Effective mass along ∇x from the ground state's density, in a base-centred orthorhombic lattice with space group Cmc2₁

In the infinite continuum, H = −∇² + (∇²√ρ)/√ρ has ground state √ρ, where

ρ = 1 − 0.5 C₁ + 0.35 C₂ − 0.25 C₃
C₁ = cos x cos y
C₂ = cos x sin y sin z
C₃ = sin 2y cos z

The coordinates are the phases of the reciprocal basis vectors, in which ∇² = ∂x² + 1.5∂y² + 2∂z². For small k along ∇x the lowest band is φ|k|². Bound φ = m/m*, which is also a mean-field condensate's superfluid fraction at this density.

Bounds are rounded outwards (lower ones down, upper ones up). Percentages come from the printed numbers.

For periodic u, the state √ρ exp(iκ(x + u)) has energy κ²J, where J = ⟨ρ|∇(x + u)|²⟩ is a mean over the cell. The best u is exact to order κ², so φ = min J. Subdividing the cell proves 0.28 ≤ ρ ≤ 1.72, so φ ≥ 0.28. By Cauchy–Schwarz, any conserved current also gives a lower bound. A uniform one gives φ ≥ 1/⟨1/ρ⟩ ≥ 0.88, and straight streamlines (Leggett) the mean of each line's harmonic mean, φ ≥ 0.91. At fixed x, ρ averages to 1, so no u(x) improves on φ ≤ 1.

Any u has a residual r = ∇·ρ∇(x + u), and correcting it would lower J by exactly ⟨r (−∇·ρ∇)⁻¹ r⟩. Replacing ρ there by its extremes puts the minimum between J − R/0.28 and J − R/1.72, where R = ⟨r (−∇²)⁻¹ r⟩. These eleven waves are needed, with −∇²f = tf:

wave | t | mean square
f₁ = sin x cos y | 2.5 | 1/4
f₂ = sin x sin y sin z | 4.5 | 1/8
f₃ = sin 2x | 4 | 1/2
f₄ = sin x sin y cos z | 4.5 | 1/8
f₅ = sin 2x cos 2y | 10 | 1/4
f₆ = sin x cos y sin 2z | 10.5 | 1/8
f₇ = sin 2x sin 2y sin z | 12 | 1/8
f₈ = sin 2x cos 2z | 12 | 1/4
f₉ = sin x sin 3y cos z | 16.5 | 1/8
f₁₀ = sin 2x cos 2y cos 2z | 18 | 1/8
f₁₁ = sin x cos 3y sin 2z | 22.5 | 1/8

∇x·∇C₁ = −f₁, ∇x·∇C₂ = −f₂ and ∇x·∇C₃ = 0. So u = 0 has r = 0.5 f₁ − 0.35 f₂ and R = 0.5²×(1/4)/2.5 + 0.35²×(1/8)/4.5 ≈ 0.02840, giving 0.898 ≤ φ ≤ 0.984, which gains nothing from below. Next vary u in f₁ and f₂.

−∇·(C₁∇f₁) = (1/2) f₃ + (5/4) f₅
−∇·(C₂∇f₁) = (5/4) f₇
−∇·(C₃∇f₁) = −(1/4) f₄ + (11/4) f₉
−∇·(C₁∇f₂) = (7/4) f₇
−∇·(C₂∇f₂) = (1/4) f₃ − (5/8) f₅ − (3/4) f₈ + (9/8) f₁₀
−∇·(C₃∇f₂) = (7/8) f₆ − (19/8) f₁₁

With coefficients c₁ and c₂, J = 1 − 0.25 c₁ + 0.0875 c₂ + 0.625 c₁² + 0.5625 c₂². Near its minimum, u = 0.2 f₁ − 0.08 f₂ has J ≈ 0.97160 and
r = 0.01 f₂ + 0.057 f₃ − 0.0125 f₄ + 0.1075 f₅ − 0.0175 f₆ − 0.1575 f₇ − 0.021 f₈ + 0.1375 f₉ + 0.0315 f₁₀ + 0.0475 f₁₁.
Then R ≈ 0.00114 (its largest parts being 36% from f₃, 25% from f₅ and 23% from f₇), so 0.9675 ≤ φ ≤ 0.9710. The best u has the symmetry of ∇x·∇ρ, and all such waves up to a cutoff give:

symmetrized waves in u | J ≤ | φ ≥ | φ ≤ | width/(1 − φ) | time
4 with t ≤ 4.5 | 0.9712 | 0.9684 | 0.9708 | 8.1% | 4 ms
12 with t ≤ 12 | 0.97056 | 0.96978 | 0.97044 | 2.2% | 5 ms
28 with t ≤ 22.5 | 0.970350 | 0.970240 | 0.970332 | 0.31% | 1 ms
64 with t ≤ 40 | 0.9703149 | 0.9703032 | 0.9703130 | 0.033% | 6 ms
146 with t ≤ 64.5 | 0.9703113 | 0.9703097 | 0.9703110 | 0.0044% | 3 ms
323 with t ≤ 108.5 | 0.97031070 | 0.97031064 | 0.97031069 | 0.00017% | 20 ms

So 1.03059773 ≤ m*/m ≤ 1.03059779. Second order in ρ − 1 gives 1 − 0.02840, which is provably too high, by about 4.3% of 1 − φ. Along ∇y, φ lies in [0.9412, 0.9413], so that direction is heavier. Along ∇z, φ lies in [0.9885, 0.9886], so that direction is lighter.

Changing the modulation gives:

ρ | second order | certified φ
1 − 0.25 C₁ + 0.175 C₂ − 0.125 C₃ | 0.9929 | [0.9928, 0.9929]
1 + 0.35 C₂ − 0.25 C₃ | 0.9966 | [0.9965, 0.9966]
1 − 0.5 C₁ − 0.25 C₃ | 0.9750 | [0.9740, 0.9741]
1 − 0.5 C₁ + 0.35 C₂ | 0.9716 | [0.9705, 0.9706]